Anharmonic zero-point energy of CNO⁻

In dimensionless normal coordinates q ∈ ℝ⁴, without rotational and Coriolis terms, model CNO⁻ by H = Σωᵢ(pᵢ² + qᵢ²)/2 + V₃ + V₄ + 0.4Σqᵢ⁶, with pᵢ = −i∂ᵢ. In cm⁻¹, ω₁ = 2118 (C–N stretch), ω₂ = 1086 (N–O stretch), ω₃ = 491 (bend) and ω₄ = 491 (bend), and

V₃ = −94q₁³ − 139q₁²q₂ + 81q₁q₂² + 88(q₁q₃² + q₁q₄²) − 62q₂³ + 40(q₂q₃² + q₂q₄²),
V₄ = 7.5q₁⁴ + 13q₁²q₂² − 32(q₁²q₃² + q₁²q₄²) − 10q₁q₂³ + 4.7q₂⁴ − 8.9(q₂²q₃² + q₂²q₄²) + 2.7(q₃⁴ + q₄⁴) + 5.4q₃²q₄².

These are the leading terms, rounded, of a fit to B3LYP/def2-TZVPPD gradients, and the sextic wall is added by hand. Bound the lowest eigenvalue E. All claims are about this model, not about experiment.

Bounds, including any figure marked "at least", are rounded outwards (lower ones down, upper ones up), and the threshold for t is rounded up. Widths and percentages come from the printed numbers.

The wall is needed. Without it, the potential along q = t(0, 1, 1, 0) is 788.5t² − 22t³ − 1.5t⁴, negative beyond t = 16.8, so a wave packet moved out there has arbitrarily low energy.

The harmonic ground state has energy 2093, plus ¾(7.5 + 4.7 + 5.4) + ¼(13 − 64 − 17.8 + 5.4) = −2.65 from V₄ and 3 from the wall. So E ≤ 2093.35. At second order, V₃'s mean slopes lower this by 12.5²/4236 + 122.5²/2172 = 6.95, and its three-quantum states by 4.85 (1.04 from q₁³). The result, 2081.55, is no bound.

For polynomials Wᵢ(q), ‖(∂ᵢ + Wᵢ)ψ‖² ≥ 0 says that pᵢ² ≥ ∂ᵢWᵢ − Wᵢ². So E ≥ L if the potential plus Σωᵢ(∂ᵢWᵢ − Wᵢ²)/2 − L is a sum of squares. A semidefinite program finds W and Gram matrices of sizes 16, 8, 8 and 3, which are then made exact and checked. The slack is the distance from L to the best upper bound, 2081.64, relative to the 11.7 by which the harmonic state lies above that.

terms in Wᵢ | coefficients | L | slack | time
linear | 8 | 1361.7 | 6150% | 200 ms
linear, and qᵢ², qᵢ³ | 14 | 1884.3 | 1690% | 300 ms
any quadratic (without qᵢ³) | 22 | 1801.4 | 2400% | 100 ms
cubic in qᵢ and one other mode | 42 | 2079.3 | 20% | 200 ms
any cubic | 48 | 2079.6 | 17% | 200 ms

Ritz's method gives E ≤ 2086.52 with up to 2 quanta (15 states), 2081.66 with up to 4 quanta (70 states) and 2081.64 with up to 6 quanta (210 states). Up to 14 quanta change none of these digits.

The last certificate's largest terms are

W₁ ≈ 0.995q₁ − 0.051q₁q₂ − 0.044q₁² + 0.03q₃² + 0.03q₄²
W₂ ≈ q₂ − 0.084 − 0.056q₂² + 0.041q₁q₂ − 0.028q₁²
W₃ ≈ 0.993q₃ + 0.051q₁q₃ + 0.049q₂q₃ − 0.03q₁²q₃ + 0.009q₁q₂q₃
W₄ ≈ 0.993q₄ + 0.051q₁q₄ + 0.049q₂q₄ − 0.03q₁²q₄ + 0.009q₁q₂q₄

To first order, −94q₁³ calls for 3·(−94)/6354 = −0.044 as the coefficient of q₁² in W₁; the optimum has −0.044. The dual program is a relaxation: it minimizes the energy over moments of q that obey just these inequalities. The next table gives the fall in L when one Wᵢ alone is kept linear, and uncertified moments for linear W / cubic W / the best Ritz state.

mode | loss | ⟨q⟩ | ⟨q²⟩ | ⟨q⁴⟩
1 (2118) | 200 | −0.108 / 0.006 / 0.006 | 0.807 / 0.510 / 0.508 | 15.95 / 0.78 / 0.78
2 (1086) | 55 | 0.041 / 0.113 / 0.112 | 0.622 / 0.521 / 0.519 | 9.12 / 0.80 / 0.82
3 (491) | 1.1 | 0 | 1.004 / 0.508 / 0.505 | 23.68 / 0.79 / 0.76
4 (491) | 1.1 | 0 | 1.004 / 0.508 / 0.505 | 23.68 / 0.79 / 0.76

Of the first row's slack, the second row (one-mode terms) removes 73%, and the fourth (those and pairs of modes) 99.67%. For this model of CNO⁻, 2079.6 ≤ E ≤ 2081.64, a width of 0.098% of E. The harmonic value 2093 is too high by at least 11, and the second-order one is not excluded. With the wall raised from 0.4, the same methods give [2083.6, 2087.9] (width 4.3) at 1.2 and [2096, 2108] (width 12) at 4.

Gaps and ratios use the printed bounds unless stated. Intermediate decimals and uncertified values are each rounded from full precision. The final lower bound is the row 'any cubic', and needs its whole certificate, not just the terms printed.